N-representability conditions along a potential curve: starting from 8 electrons in 7 orbitals of malononitrile

We compare three geometries.
A. Malononitrile (C₃H₂N₂, SMILES N#CCC#N, with its heavy atoms numbered from the left). Bond lengths in Å: C3–C4 1.45; C4–N5 1.14; C3–H7 1.10.
B. Malononitrile, with its C3–C4 bond stretched from 1.45 to 2.45 Å. Bond lengths in Å: C4–N5 1.14; C3–H7 1.10.
C. Malononitrile, with its C3–C4 bond stretched from 1.45 to 3.60 Å. Bond lengths in Å: C4–N5 1.14; C3–H7 1.10.

We keep 8 electrons in 7 atom-centred combinations of RHF/6-31G* orbitals, and freeze the other 26. They are 1 = sp(C3→C4), 2 = sp(C4→C3), 3 = sp(C3→H7), 4 = s(H7), 5 = sp(N5), 6 = p(C4), 7 = p(N5). At B, 1 = p(C3→C4), 6 = pz(C4) and 7 = pz(N5). At C, 1 = p(C3→C4), 6 = pz(C4) and 7 = pz(N5).

H = Σ h_pq E_pq + ½ Σ (pq|rs)(E_pq E_rs − δ_qr E_ps), where E_pq = a_p†a_q + b_p†b_q, and a and b annihilate up and down electrons. Our bounds are for this finite model, defined by these rounded integrals, with h_pq = h_qp, (pq|rs) = (qp|rs) = (rs|pq) and all others zero. Repulsion integrals under 8 were replaced by their mean field. All energies are in millihartree. H leaves out the nuclear repulsion and the frozen electrons' energy, which change with the geometry, so only the gaps can be compared between geometries. Each integral is given at A/B/C.
h11 = −2997/−2356/−1961, h22 = −3267/−2796/−2514, h33 = −2883/−2432/−2145, h44 = −2281/−1986/−1784, h55 = −3152/−2999/−2886, h66 = −2999/−2629/−2438, h77 = −3041/−2867/−2748, h12 = −521/−79/−25, h13 = −138/−104/−64, h14 = −62/20/46, h15 = −29/−31/−34, h16 = −4/0/0, h17 = 3/0/0, h23 = −22/−3/6, h24 = −50/−14/−7, h25 = 21/39/47, h26 = −31/−6/0, h27 = 4/0/0, h34 = −399/−427/−428, h35 = −2/0/1, h36 = −87/−15/−2, h37 = 25/4/0, h45 = −3/−1/1, h46 = 7/4/1, h47 = −1/−2/0, h67 = −147/−161/−158
(11|11) = 820/620/563, (11|22) = 530/306/193, (11|33) = 659/593/572, (11|44) = 378/359/352, (11|55) = 199/147/114, (11|66) = 386/239/161, (11|77) = 226/162/123, (22|22) = 851/664/612, (22|33) = 398/256/173, (22|44) = 275/200/146, (22|55) = 285/263/255, (22|66) = 635/556/536, (22|77) = 332/307/299, (33|33) = 798/810/811, (33|44) = 495/499/499, (33|55) = 174/132/103, (33|66) = 312/205/143, (33|77) = 196/144/110, (44|44) = 817/822/823, (44|55) = 149/117/94, (44|66) = 237/170/126, (44|77) = 164/126/100, (55|55) = 769/767/762, (55|66) = 328/323/320, (55|77) = 662/660/654, (66|66) = 644/629/626, (66|77) = 389/386/385, (77|77) = 750/750/744
(12|12) = 15/0/0, (13|13) = 67/61/60, (26|26) = 82/77/78, (34|34) = 15/14/14, (57|57) = 91/91/90, (67|67) = 8/8/8
(11|12) = 0/−17/−17, (11|13) = 29/21/12, (11|14) = 17/11/9, (11|25) = 12/0/0, (11|34) = −23/−12/−9, (11|67) = −12/0/0, (22|12) = 20/0/0, (22|13) = 23/21/10, (22|14) = 12/9/0, (22|23) = −21/0/0, (22|25) = 23/0/0, (22|34) = −8/0/0, (22|67) = −21/−17/−17, (33|12) = −19/−28/−23, (33|13) = 33/0/0, (33|23) = 17/0/0, (33|25) = 8/0/0, (33|26) = 9/0/0, (33|34) = 0/8/9, (33|36) = −11/0/0, (33|67) = −9/0/0, (44|12) = 0/−10/−9, (44|13) = 26/0/−10, (44|14) = −17/−26/−24, (44|23) = 12/0/0, (44|24) = 0/−9/0, (44|26) = 17/8/0, (44|34) = 29/27/27, (55|67) = −21/−21/−21, (66|13) = 16/14/8, (66|14) = 9/0/0, (66|23) = −17/0/0, (66|25) = 11/0/0, (77|13) = 0/8/0, (77|23) = −8/0/0, (77|25) = 0/0/−8, (77|67) = −11/−11/−12
(13|26) = 15/0/0, (26|27) = −12/−11/−11, (26|56) = 0/−8/−8, (26|57) = 0/8/8, (27|57) = 0/−8/0, (56|57) = −12/−12/−12

We want one set of conditions that bounds the energy E of the lowest singlet well at all three geometries. Which are needed where? The variational 2-RDM (two-electron reduced density matrix) lower bound, or bootstrap, is a semidefinite program. Its unknowns are the one- and two-body moments (expectation values), and it minimizes ⟨H⟩ under conditions that the true state meets. The moments that it finds, the minimizer, need not be those of any state. They can be taken real, and averaged over spin rotations. We start with the sum rules ⟨N⟩ = 8, ⟨E_pq N⟩ = 8⟨E_pq⟩ and ⟨S²⟩ = 0, and with ⟨O†O⟩ ≥ 0 for every O that removes two electrons (the P condition), adds two (Q) or moves one (G). At each step we try further conditions, going on to larger ones, up to a limit, if none gains much. We shortlist them by their results, and from that list keep the cheapest that lowers the largest gap at least two thirds as much as the best.

For orbital 1, say, α1 = a1†a1, β1 = b1†b1, α1′ = 1 − α1, n1 = E11, m1 = 2 − n1, q1 = n1 − 1, S1 is its spin, and s1 projects on single occupation. Numbers are computed in floating point unless they are called proved. Proved bounds are rounded outwards. Unproved energies and gains can be off by 1 in their last digit, as we round them so that they add up. Working uses the printed numbers, an expectation value given without working uses the unrounded moments, and a 0 may be a small number rounded.

The upper bounds come from trial states. Their main configurations are given as the number of electrons in each orbital, with their weights rounded down.
At A, the lowest singlet eigenvector is at −15888.018, with 1111211 21.1%, 1120211 10.4%, 0211211 8.6%, 2011211 7.1%, 1111202 6.0%, 1102211 4.9%.
At B, the lowest singlet eigenvector is at −13829.718, with 1111211 24.6%, 1120211 11.7%, 0211211 10.4%, 0220211 6.3%, 1111202 6.2%, 1102211 6.0%.
At C, the lowest singlet eigenvector is at −12828.734, with 1111211 24.8%, 1120211 11.4%, 0211211 10.5%, 0220211 6.6%, 1102211 6.2%, 1111220 6.0%.

Step 1. P, Q and G leave gaps of 4.562, 8.712 and 13.629.

We look at A. We show a few of the moments, rounded, in units of 10⁻⁵. We mostly pick ones that differ a lot from the trial state's, or that a test below depends on.
moment | meaning | trial state | minimizer
S1·S2 | spin correlation of sp(C3→C4) and sp(C4→C3) | −42002 | −42679
S1·S3 | spin correlation of sp(C3→C4) and sp(C3→H7) | 952 | 1594
S2·S3 | spin correlation of sp(C4→C3) and sp(C3→H7) | −1015 | −1605
S2·S4 | spin correlation of sp(C4→C3) and s(H7) | 977 | 1573
S2·S6 | spin correlation of sp(C4→C3) and p(C4) | 1662 | 2366
E63 | an electron from sp(C3→H7) to p(C4) | 12699 | 13352
E62E72 | electrons from sp(C4→C3) to p(C4) and from sp(C4→C3) to p(N5) | 492 | 2433
Against the trial state, the minimizer changes the terms of H that move no electrons by −7.44. Among the others, it saves most on moving an electron from sp(C3→H7) to p(C4) (−1.23), then two electrons from sp(C4→C3) to p(C4) and p(N5) (−0.47).

To find the numbered tests, we scan thousands of simple inequalities at the minimizer, and pick a few that it breaks, favouring short ones with a large estimated gain. For contrast, we sometimes add one that it meets.

Erdahl's T2 condition is ⟨O†O + OO†⟩ ≥ 0 for any sum O of products of a creator followed by two annihilators. The three-body terms cancel.
(1) This tests the amplitude for moving an electron from sp(N5) to sp(C4→C3) with the T2 operators u = a6†a1a2, v = a6†a1a5 and w = b6†a1b2, writing (u,v) for ⟨u†v + vu†⟩.
(u,u) = ⟨α1α2α6′ + α1′α2′α6⟩ = ⟨α6 + α1α2 − α1α6 − α2α6⟩ = 47651 + 512 − 22464 − 25373 = 326
(v,v) = ⟨α1α5α6′ + α1′α5′α6⟩ = ⟨α1 − α1α5′ − α1α6 + α5′α6⟩ = 47658 − 583 − 22464 + 362 = 24973
(w,w) = ⟨α1β2β6′ + α1′β2′β6⟩ = ⟨β6 + α1β2 − α1β6 − β2β6⟩ = 47651 + 28965 − 24007 − 25373 = 27236
(u,v) = ⟨a2†a5α1 − a2†a5α6⟩ = −4809 − (−2090) = −2719
(u,w) = ⟨a2†b6†b2a6⟩ = −1578
(v,w) = ⟨a6†b2†b6a5⟩ = 76
For O = 19u + 2v + w, (O,O) = 361(326) + 4(24973) + 27236 + 76(−2719) + 38(−1578) + 4(76) = −21490, which is impossible. The trial state gives 33227.

(2) X = α1 + α2 − α5′ takes integer values, so X(X − 1) ≥ 0.
⟨½X(X − 1)⟩ = ⟨α5′ + α1α2 − α1α5′ − α2α5′⟩ = 675 + 512 − 583 − 585 = 19, so it holds. The trial state gives 66.

We look at B. The unit is now 10⁻⁴.
moment | meaning | trial state | minimizer
s4 | s(H7) singly occupied | 5739 | 5815
q1q3 | excess electrons in p(C3→C4) times excess electrons in sp(C3→H7) | −663 | −744
S1·S3 | spin correlation of p(C3→C4) and sp(C3→H7) | 169 | 289
S1·S4 | spin correlation of p(C3→C4) and s(H7) | −181 | −312
E62² | a pair from sp(C4→C3) to pz(C4) | −145 | −338
Against the trial state, the minimizer changes the terms of H that move no electrons by −15.00. Among the others, it saves most on moving a pair from sp(C4→C3) to pz(C4) (−1.48), then two electrons from sp(C4→C3) to pz(C4) and pz(N5) (−0.75), then a pair from sp(N5) to pz(N5) (−0.75).

(3) X = α1 + α3 + β3 + α4 + β4 − 2 takes integer values, so X(X − 1) ≥ 0.
⟨½X(X − 1)⟩ = ⟨3 − 2 α1 − 2 α3 − 2 β3 − 2 α4 − 2 β4 + α1α3 + α1β3 + α1α4 + α1β4 + α3β3 + α3α4 + β3α4 + α3β4 + β3β4 + α4β4⟩ = −15, which is impossible. The trial state gives 4.3. Mixing in 15/19.3 ≈ 78% of the trial state would repair it, so alone it can close at most that much of the gap.

We look at C.
moment | meaning | trial state | minimizer
S1·S3 | spin correlation of p(C3→C4) and sp(C3→H7) | 198 | 328
S1·S4 | spin correlation of p(C3→C4) and s(H7) | −216 | −372
E62² | a pair from sp(C4→C3) to pz(C4) | −185 | −510
E21q3 | an electron from p(C3→C4) to sp(C4→C3), times excess electrons in sp(C3→H7) | 1258 | 1405
E21q4 | an electron from p(C3→C4) to sp(C4→C3), times excess electrons in s(H7) | −1252 | −1061
Against the trial state, the minimizer changes the terms of H that move no electrons by −26.23. Among the others, it saves most on moving a pair from sp(C4→C3) to pz(C4) (−2.54), then a pair from sp(N5) to pz(N5) (−1.07), then two electrons from sp(C4→C3) to pz(C4) and pz(N5) (−0.95).

(4) This tests the amplitude for moving an electron from p(C3→C4) to sp(C4→C3) with the T2 operators u = b2†a3a4 and v = b1†a3a4.
(u,u) = ⟨β2′α3α4 + β2α3′α4′⟩ = ⟨β2 − β2α3 − β2α4 + α3α4⟩ = 6845 − 4161 − 2753 + 27 = −42, which is already impossible
(v,v) = ⟨β1′α3α4 + β1α3′α4′⟩ = ⟨β1 − β1α3 − β1α4 + α3α4⟩ = 3483 − 1802 − 1643 + 27 = 65
(u,v) = ⟨b2†b1 − b2†b1α3 − b2†b1α4⟩ = 3504 − 2065 − 1522 = −83
For O = 2u + v, (O,O) = 4(−42) + 65 + 4(−83) = −435, which is impossible. The trial state gives 42.

(5) X = α1 + α3 + α4 − 1 takes integer values, so X(X − 1) ≥ 0.
⟨½X(X − 1)⟩ = ⟨1 − α1 − α3 − α4 + α1α3 + α1α4 + α3α4⟩ = 10000 − 3483 − 5793 − 4204 + 2021 + 1395 + 27 = −37, which is impossible. The trial state gives 0.

T1 is like T2, but for products of three annihilators. Braces limit O to some orbitals. Three sets in braces give the orbitals for each of O's three factors. Doublet or quartet limits O to that spin. We can ask that a few orbitals have a positive reduced density matrix, with only the electron numbers and spins that the other orbitals can complete. Its higher moments are new unknowns, shared with any other condition on those orbitals.
A condition's cost is its number of Lagrange multipliers: one for an equation or inequality, and r(r + 1)/2 for each spin block with r rows, which makes 3724 for P, Q and G. Its gain is the rise in the bound when we add it and solve again.
To search for good orbitals for a type of condition, we estimate the gains of many choices at one geometry, solve with up to three of the most promising, and list the best at that geometry. Other candidates may just take the orbitals of a numbered test. In all we solve with 22 conditions, and list 12.
condition | cost | gain at A | gain at B | gain at C | largest gap
(3) alone | 1 | 0.000 | 0.399 | 1.561 | 12.068
(5) alone | 1 | 0.000 | 0.353 | 1.419 | 12.210
(4) with any coefficients | 3 | 0.000 | 0.767 | 1.822 | 11.807
(1) with any coefficients | 6 | 0.127 | 0.000 | 0.000 | 13.629
T2 on {1,2}†{3}{4} | 13 | 0.000 | 0.877 | 1.846 | 11.783
T2 on {1,2} | 39 | 0.000 | 0.000 | 0.000 | 13.629
density matrix of {1,2,6} | 105 | 0.432 | 1.081 | 1.286 | 12.343
density matrix of {1,3,4} | 105 | 0.005 | 1.796 | 4.140 | 9.489
T1 on {1,2,3,4} | 220 | 0.117 | 2.728 | 6.453 | 7.176
quartet T2 on {1,2,6,7} | 300 | 0.499 | 2.854 | 5.302 | 8.327
density matrices of {1,6,7}, {2,3,4} and {2,6,7} | 315 | 0.003 | 3.202 | 4.975 | 8.654
T2 on {2,6,7} | 423 | 0.000 | 1.217 | 1.969 | 11.660
We keep T1 on {1,2,3,4}, and the gaps become 4.445, 5.984 and 7.176.

Step 2. The largest gap is at C.
moment | meaning | trial state | minimizer
S2·S6 | spin correlation of sp(C4→C3) and pz(C4) | 505 | 649
S4·S7 | spin correlation of s(H7) and pz(N5) | −17 | 33
S6·S7 | spin correlation of pz(C4) and pz(N5) | −4828 | −4889
E62² | a pair from sp(C4→C3) to pz(C4) | −185 | −479
E75² | a pair from sp(N5) to pz(N5) | −286 | −395

(6) This tests the spins and occupations of sp(C4→C3), pz(C4) and pz(N5) with the T2 operators u = b6†a6a7, v = b7†a6a7 and w = b2†a2a7.
(u,u) = ⟨α6β6′α7 + α6′β6α7′⟩ = ⟨β6 − α6β6 + α6α7 − β6α7⟩ = 4700 − 1409 + 54 − 3313 = 32
(v,v) = ⟨α6α7β7′ + α6′α7′β7⟩ = ⟨β7 + α6α7 − α6β7 − α7β7⟩ = 5325 + 54 − 3313 − 2012 = 54
(w,w) = ⟨α2β2′α7 + α2′β2α7′⟩ = ⟨β2 − α2β2 + α2α7 − β2α7⟩ = 6727 − 3598 + 3479 − 3923 = 2685
(u,v) = ⟨b7†b6 − b7†b6α6 − b7†b6α7⟩ = 4571 − 2046 − 2497 = 28
(u,w) = ⟨−a2†b6†b2a6⟩ = 433
(v,w) = ⟨−a2†b7†b2a6⟩ = 1
For O = 6u − 2v − w, (O,O) = 36(32) + 4(54) + 2685 − 24(28) − 12(433) + 4(1) = −1811, which is impossible. The trial state gives 1469.

We solve with 17 conditions, and list 7.
condition | cost | gain at A | gain at B | gain at C | largest gap
T2 on {1,2} | 39 | 0.000 | 0.000 | 0.000 | 7.176
quartet T2 on {2,6,7} | 45 | 0.000 | 0.692 | 0.877 | 6.299
density matrix of {2,6,7} | 105 | 0.000 | 2.186 | 2.930 | 4.445
T1 on {1,2,6,7} | 220 | 0.361 | 1.757 | 2.648 | 4.528
density matrices of {1,2,6}, {1,6,7} and {2,6,7} | 315 | 0.400 | 2.469 | 3.282 | 4.045
T2 on {1,2,5} | 423 | 0.053 | 0.038 | 0.006 | 7.170
T2 on {2,6,7} | 423 | 0.000 | 1.436 | 2.005 | 5.171
We keep the density matrix of {2,6,7}, and the gaps become 4.445, 3.798 and 4.246.

Step 3. The largest gap is at A.
moment | meaning | trial state | minimizer
S1·S2 | spin correlation of sp(C3→C4) and sp(C4→C3) | −4200 | −4264
S1·S7 | spin correlation of sp(C3→C4) and p(N5) | 166 | 229
S2·S6 | spin correlation of sp(C4→C3) and p(C4) | 166 | 238
E63 | an electron from sp(C3→H7) to p(C4) | 1270 | 1338
E62E72 | electrons from sp(C4→C3) to p(C4) and from sp(C4→C3) to p(N5) | 49 | 231

(7) This tests the amplitude for moving an electron from sp(N5) to sp(C3→C4) with the T2 operators u = b2†a1a2, v = b2†a2a5 and w = b6†a1a6.
(u,u) = ⟨α1α2β2′ + α1′α2′β2⟩ = ⟨β2 + α1α2 − α1β2 − α2β2⟩ = 5280 + 52 − 2895 − 2415 = 22
(v,v) = ⟨α2β2′α5 + α2′β2α5′⟩ = ⟨α2 − α2β2 − α2α5′ + β2α5′⟩ = 5280 − 2415 − 59 + 40 = 2846
(w,w) = ⟨α1α6β6′ + α1′α6′β6⟩ = ⟨β6 + α1α6 − α1β6 − α6β6⟩ = 4765 + 2246 − 2401 − 1489 = 3121
(u,v) = ⟨−a1†a5α2 + a1†a5β2⟩ = −504 + 273 = −231
(u,w) = ⟨−a2†b6†b2a6⟩ = 159
(v,w) = 0
For O = 20u + 2v − w, (O,O) = 400(22) + 4(2846) + 3121 + 80(−231) − 40(159) − 4(0) = −1535, which is impossible. The trial state gives 4053. So alone it can close at most 1535/5588 ≈ 27% of the gap.

T2′ extends T2 by letting each of its two squares add its own single annihilators, on any of the same orbitals, to O.
We solve with 24 conditions, and list 11.
condition | cost | gain at A | gain at B | gain at C | largest gap
(7) alone | 1 | 0.073 | 0.000 | 0.000 | 4.372
density matrix of {1,2,6} | 105 | 0.385 | 0.271 | 0.279 | 4.060
density matrix of {1,2,5} | 105 | 0.143 | 0.302 | 0.308 | 4.302
T2 on {2,6}†{1,5}{2,6} | 172 | 0.208 | 0.000 | 0.000 | 4.246
density matrices of {1,2,5} and {1,2,6} | 210 | 0.666 | 0.530 | 0.585 | 3.779
T1 on {1}{1,3,6}{2,4,5,6} | 218 | 0.640 | 0.111 | 0.011 | 4.235
quartet T2 on {1,2,4,6} | 300 | 0.358 | 0.001 | 0.000 | 4.246
T1 on {1,2,5,6,7} | 875 | 1.059 | 0.795 | 1.243 | 3.386
density matrix of {1,2,4,6} | 902 | 1.240 | 1.324 | 1.148 | 3.205
T2′ on {1,2,6,7}†{1,2}{2,5,7} | 1695 | 0.950 | 0.138 | 0.061 | 4.185
density matrices of {1,2,3,7} and {1,2,4,6} | 1804 | 1.252 | 1.497 | 1.410 | 3.193
We keep T1 on {1,2,5,6,7}, and the gaps become 3.386, 3.003 and 3.003.

Step 4. The largest gap is at A.
moment | meaning | trial state | minimizer
S1·S3 | spin correlation of sp(C3→C4) and sp(C3→H7) | 95 | 151
S1·S4 | spin correlation of sp(C3→C4) and s(H7) | −106 | −158
S2·S4 | spin correlation of sp(C4→C3) and s(H7) | 98 | 149
E63 | an electron from sp(C3→H7) to p(C4) | 1270 | 1338
E62² | a pair from sp(C4→C3) to p(C4) | −71 | −130

We solve with 15 conditions, and list 6.
condition | cost | gain at A | gain at B | gain at C | largest gap
T2 on {3,4,6} | 423 | 0.009 | 0.001 | 0.000 | 3.377
T2 on {1,3,4} | 423 | 0.000 | 0.001 | 0.032 | 3.386
density matrix of {1,3,4,6} | 902 | 0.995 | 0.599 | 0.278 | 2.725
quartet T2 on {1,2,3,6,7} | 1275 | 0.583 | 0.316 | 0.201 | 2.803
T1 on {2,3}{1,2,4,6,7}{1,3,4,6,7} | 1411 | 1.035 | 0.720 | 0.110 | 2.893
density matrices of {1,2,4,6} and {1,3,4,6} | 1804 | 1.616 | 1.405 | 0.964 | 2.039
We keep the density matrices of {1,2,4,6} and {1,3,4,6}, and the gaps become 1.770, 1.598 and 2.039.

Step 5. The largest gap is at C.
moment | meaning | trial state | minimizer
m5 | holes in sp(N5) | 567 | 635
S1·S2 | spin correlation of p(C3→C4) and sp(C4→C3) | −4620 | −4558
S1·S5 | spin correlation of p(C3→C4) and sp(N5) | −360 | −410
E15 | an electron from sp(N5) to p(C3→C4) | 2194 | 2320
E75² | a pair from sp(N5) to pz(N5) | −286 | −354

We solve with 28 conditions, and list 12. From a long list like this one we also drop some at random, but never the best of all at that geometry.
condition | cost | gain at A | gain at B | gain at C | largest gap
density matrix of {1,2,5} | 105 | 0.067 | 0.035 | 0.055 | 1.984
density matrices of {1,2,3}, {1,2,5}, {1,2,7} and {3,6,7} | 420 | 0.180 | 0.067 | 0.109 | 1.930
density matrices of {1,2,3}, {1,2,5}, {1,2,7} and {1,3,5} | 420 | 0.067 | 0.053 | 0.109 | 1.930
density matrices of {1,2,5}, {1,5,6}, {1,5,7} and {1,6,7} | 420 | 0.071 | 0.071 | 0.093 | 1.946
density matrix of {2,5,6,7} | 902 | 0.022 | 0.646 | 1.292 | 1.748
quartet T2 on {1,2,3,4,5} | 1275 | 0.010 | 0.199 | 0.310 | 1.760
T1 on {1,3,4}{1,2,3,7}{2,3,4,5,7} | 1901 | 0.227 | 0.279 | 0.327 | 1.712
quartet T2 on {1,2,5,6,7}†{1,3,5,6,7}{2,3,5,6,7} | 2850 | 0.356 | 0.275 | 0.373 | 1.666
quartet T2 on {1,2,3,5,6,7} | 4095 | 0.502 | 0.351 | 0.446 | 1.593
quartet T2 on {1,2,3,5,6}†{1,3,4,5,6,7}{2,3,4,5,6,7} | 5565 | 0.772 | 0.383 | 0.338 | 1.701
all of T1 | 6958 | 1.127 | 0.616 | 0.607 | 1.432
T2 on {1,2,5,6,7} | 9150 | 0.208 | 0.454 | 0.670 | 1.562
We keep quartet T2 on {1,2,3,5,6,7}, and the gaps become 1.268, 1.247 and 1.593.

The non-parallelity error, the largest gap less the smallest, has gone from 9.067 to 0.346. For comparison, P, Q and G would leave 0.928, 1.506 and 1.980 with all of T1 at a cost of 6958, or 0.045, 0.156 and 0.267 with all of T2′ at a cost of 74781.

For the conditions that we kept, the Lagrange multipliers write H as a constant plus terms with nonnegative expectation values (a sum-of-squares certificate, too long to print). Rounding them and the trial states, checking in exact arithmetic and rounding the result outwards proves −15889.287 ≤ E(A) ≤ −15888.018, −13830.965 ≤ E(B) ≤ −13829.717 and −12830.328 ≤ E(C) ≤ −12828.733.
Evaluating the certificate in the trial state shows where the remaining gap at C is, rounded so as to add up: 0.030 in P, 0.100 in Q, 0.705 in G, 0.077 in T1 on {1,2,3,4}, 0.045 in the density matrix of {2,6,7}, 0.150 in T1 on {1,2,5,6,7}, 0.103 in the density matrices of {1,2,4,6} and {1,3,4,6} and 0.383 in quartet T2 on {1,2,3,5,6,7}.